A correlation in the Ising antiferromagnet in a field on the square-centred square–octagon lattice

The infinite square-centred square–octagon lattice has sites A to E in each cell (x,y). The bonds are A–B, A–C, A–D, A–E(0,−1), B–C, B–D(−1,0), B–E, C–D, C–E, D–E and their translates, where a bare letter means cell 0. Each site has a spin + or −, and δᵢⱼ is 1 for equal spins and 0 otherwise, while uᵢ is 1 for + and 0 for −. The Boltzmann weight has a factor (3/4)^δᵢⱼ for each bond and (3/2)^uᵢ for each site. Up to a shift of the energy's zero, that is H = −ΣJσᵢσⱼ − hΣσᵢ with βJ = −0.144 and βh = 0.203. Bound ⟨δᵢⱼ⟩ on sites B and C, averaged over the lattice's symmetries, in any periodic Gibbs state.

Bounds are rounded outwards (lower ones down, upper ones up), and the gaps between them come from the printed numbers.

Averaging over lattice symmetries keeps a state Gibbs. In a Gibbs state any finite set of free sites has Boltzmann probabilities given its boundary (the Dobrushin–Lanford–Ruelle equations), but the boundary's distribution is unknown. So any quantity's average lies between its least and greatest conditional mean, and terms that average to zero by symmetry may be added to it first. The tables give these conditional means, with one boundary state for each distinct row of means, and in each ⟨X⟩ is the wanted average.

Let site 0 = A be free, with the boundary 1 = B, 2 = C, 3 = D, 4 = E(0,−1). Take X = δ₀₂, Y = (δ₁₂ + δ₂₃)/2, V = u₀ and W = u₄. By symmetry ⟨X⟩ = ⟨Y⟩ and ⟨V⟩ = ⟨W⟩.
boundary | odds +:− | X | Y | V | W | X − (5/27)(X − Y) + (1/11)(V − W) | X − (10/51)(X − Y) − (4/41)(V − W)
++++ | 243:512 | 243/755 | 1 | 243/755 | 1 | 0.386 | 0.521
+++− | 27:32 | 27/59 | 1 | 27/59 | 0 | 0.600 | 0.519
++−+ | 27:32 | 27/59 | 1/2 | 27/59 | 1 | 0.416 | 0.519
++−− | 3:2 | 3/5 | 1/2 | 3/5 | 0 | 0.636 | 0.5219
+−++ | 27:32 | 32/59 | 0 | 27/59 | 1 | 0.393 | 0.489
+−+− | 3:2 | 2/5 | 0 | 3/5 | 0 | 113/297 | 0.263
+−−+ | 3:2 | 2/5 | 1/2 | 3/5 | 1 | 0.382 | 0.459
+−−− | 8:3 | 3/11 | 1/2 | 8/11 | 0 | 0.381 | 0.246
−+−+ | 3:2 | 3/5 | 0 | 3/5 | 1 | 0.453 | 0.521
−+−− | 8:3 | 8/11 | 0 | 8/11 | 0 | 0.659 | 0.514
−−−+ | 8:3 | 3/11 | 1 | 8/11 | 1 | 0.383 | 0.442
−−−− | 128:27 | 27/155 | 1 | 128/155 | 0 | 0.402 | 0.256
X − (5/27)(X − Y) + (1/11)(V − W) is least at +−+−, so ⟨X⟩ ≥ 113/297. X − (10/51)(X − Y) − (4/41)(V − W) is greatest at ++−−, so ⟨X⟩ ≤ 0.5219.

Let site 0 = C be free, with the boundary 1 = A, 2 = B, 3 = D, 4 = E. Take X = (δ₀₁ + δ₀₂ + δ₀₃ + δ₀₄)/4.
boundary | odds +:− | X
++++ | 243:512 | 243/755
+++− | 27:32 | 113/236
++−− | 3:2 | 1/2
+−−− | 8:3 | 17/44
−−−− | 128:27 | 27/155
X is least at −−−−, so ⟨X⟩ ≥ 27/155. X is greatest at ++−−, so ⟨X⟩ ≤ 1/2.

Let sites 0 = A and 1 = C be free, with the boundary 2 = B, 3 = D, 4 = E(0,−1), 5 = E. Take X = δ₀₁, Y = (δ₁₂ + δ₁₃ + δ₁₅)/3, V = u₀ and W = (u₂ + u₃)/2. By symmetry ⟨X⟩ = ⟨Y⟩ and ⟨V⟩ = ⟨W⟩.
boundary | odds ++:+−:−+:−− | X | Y | V | W | X − (3/17)(X − Y) − (1/19)(V − W) | X − (14/57)(X − Y) − (2/45)(V − W)
++++ | 6561:13824:13824:16384 | 0.454 | 0.403 | 0.403 | 1 | 0.476 | 0.468
+++− | 729:864:1536:1024 | 0.422 | 0.515 | 0.384 | 1 | 0.471 | 0.472
++−+ | 729:1536:864:1024 | 0.422 | 0.384 | 0.545 | 1 | 0.439 | 0.433
++−− | 81:96:96:64 | 145/337 | 0.5084 | 177/337 | 1 | 0.469 | 0.471
+−++ | 81:96:96:64 | 145/337 | 0.508 | 177/337 | 1/2 | 0.443 | 0.448
+−+− | 27:18:32:12 | 39/89 | 119/267 | 45/89 | 1/2 | 0.439 | 0.440
+−−+ | 27:32:18:12 | 39/89 | 134/267 | 59/89 | 1/2 | 0.441 | 0.447
+−−− | 12:8:8:3 | 15/31 | 14/31 | 20/31 | 1/2 | 0.471 | 0.469
−−++ | 12:8:8:3 | 15/31 | 14/31 | 20/31 | 0 | 0.444 | 0.447
−−+− | 192:72:128:27 | 219/419 | 99/419 | 264/419 | 0 | 0.43897 | 0.424
−−−+ | 192:128:72:27 | 219/419 | 0.4566 | 320/419 | 0 | 0.471 | 0.4725
−−−− | 1024:384:384:81 | 0.589963 | 0.248265 | 0.751735 | 0 | 0.490 | 0.47263
X − (3/17)(X − Y) − (1/19)(V − W) is least at −−+−, so ⟨X⟩ ≥ 0.4389. X − (14/57)(X − Y) − (2/45)(V − W) is greatest at −−−−, so ⟨X⟩ ≤ 0.4727.

Let sites 0 = A, 1 = B and 2 = C be free, with the boundary 3 = D, 4 = E(0,−1), 5 = D(−1,0), 6 = E. Take X = (δ₀₂ + δ₁₂)/2, Y = δ₀₁, V = (δ₀₃ + δ₁₆)/2 and W = (δ₂₃ + δ₂₆)/2. By symmetry ⟨Y⟩ = ⟨V⟩ and ⟨X⟩ = ⟨W⟩.
boundary | X | Y | V | W | X − (4/21)(Y − V) − (2/15)(X − W) | X − (1/6)(Y − V) − (1/10)(X − W)
++++ | 0.441 | 0.441 | 0.468 | 0.468 | 0.450 | 0.448
+++− | 0.4447 | 0.4287 | 0.4200 | 1/2 | 0.450 | 0.449
++−+ | 137/313 | 0.431 | 0.530 | 0.451 | 0.458 | 0.456
++−− | 0.457 | 0.414 | 0.348 | 1/2 | 0.450 | 0.450
+−+− | 53/117 | 53/117 | 1/2 | 1/2 | 0.468 | 817/1755
+−−+ | 0.429 | 0.461 | 0.593 | 0.433 | 0.455 | 0.451
+−−− | 439/953 | 453/953 | 0.4265 | 1/2 | 0.457 | 0.456
−++− | 453/953 | 425/953 | 419/953 | 279/953 | 0.449798 | 0.456
−+−− | 409/821 | 381/821 | 313/821 | 0.306 | 0.457 | 0.465
−−−− | 275/531 | 275/531 | 0.321 | 0.321 | 0.454 | 0.465
X − (4/21)(Y − V) − (2/15)(X − W) is least at −++−, so ⟨X⟩ ≥ 0.4497. X − (1/6)(Y − V) − (1/10)(X − W) is greatest at +−+−, so ⟨X⟩ ≤ 817/1755.

Using every such identity gives a linear program for the boundary states' probabilities. Each row below adds one set of free sites, which replaces any that it contains. Gaps are relative to |⟨δᵢⱼ⟩ − 1/2|, the distance from random states, which is 0.0448 at the last row's midpoint.
region added | unknowns | ⟨δᵢⱼ⟩ ≥ | ⟨δᵢⱼ⟩ ≤ | gap | time
each single site | 18 | 0.406 | 0.493 | 194% | 0.02 s
A, C | 12 | 0.445 | 0.465 | 45% | <0.01 s
A, B | 32 | 0.4510 | 0.4605 | 21% | 0.03 s
E(0,−1), A | 56 | 0.4510 | 0.4605 | 21% | 0.05 s
A, C, E | 53 | 0.4525 | 0.4571 | 10% | 0.04 s
A, B, C | 43 | 0.4525 | 0.4571 | 10% | 0.04 s
A, B, C, D | 36 | 0.4525 | 0.4564 | 8.7% | 0.04 s
A, B, C, D, E | 30 | 0.4525 | 0.4563 | 8.5% | 0.02 s
A, C, E, A(0,1), C(0,1), E(0,1) | 30 | 0.4540 | 0.4561 | 4.7% | 0.04 s
A, B, C, D, E, A(0,1), C(0,1) | 64 | 0.45502 | 0.45545 | 0.96% | 0.1 s

In row 10, the range is [0.4471, 0.4640] from one region and its own symmetries alone, [0.4549, 0.4556] with identities between single sites and [0.4550, 0.4555] with those between pairs. The largest shifts, in total variation, that each neighbour alone can cause in a site's distribution sum to as much as 4×42/295 ≈ 0.569, so Dobrushin's criterion proves the Gibbs state unique. With the weight (3/4)^(δᵢⱼ) changed to w^(δᵢⱼ), row 10 gives [0.4024, 0.4262] at w = 2/5, [0.4273, 0.4308] at w = 3/5, [0.4740, 0.4741] at w = 5/6 and [0.4936, 0.4937] at w = 10/11.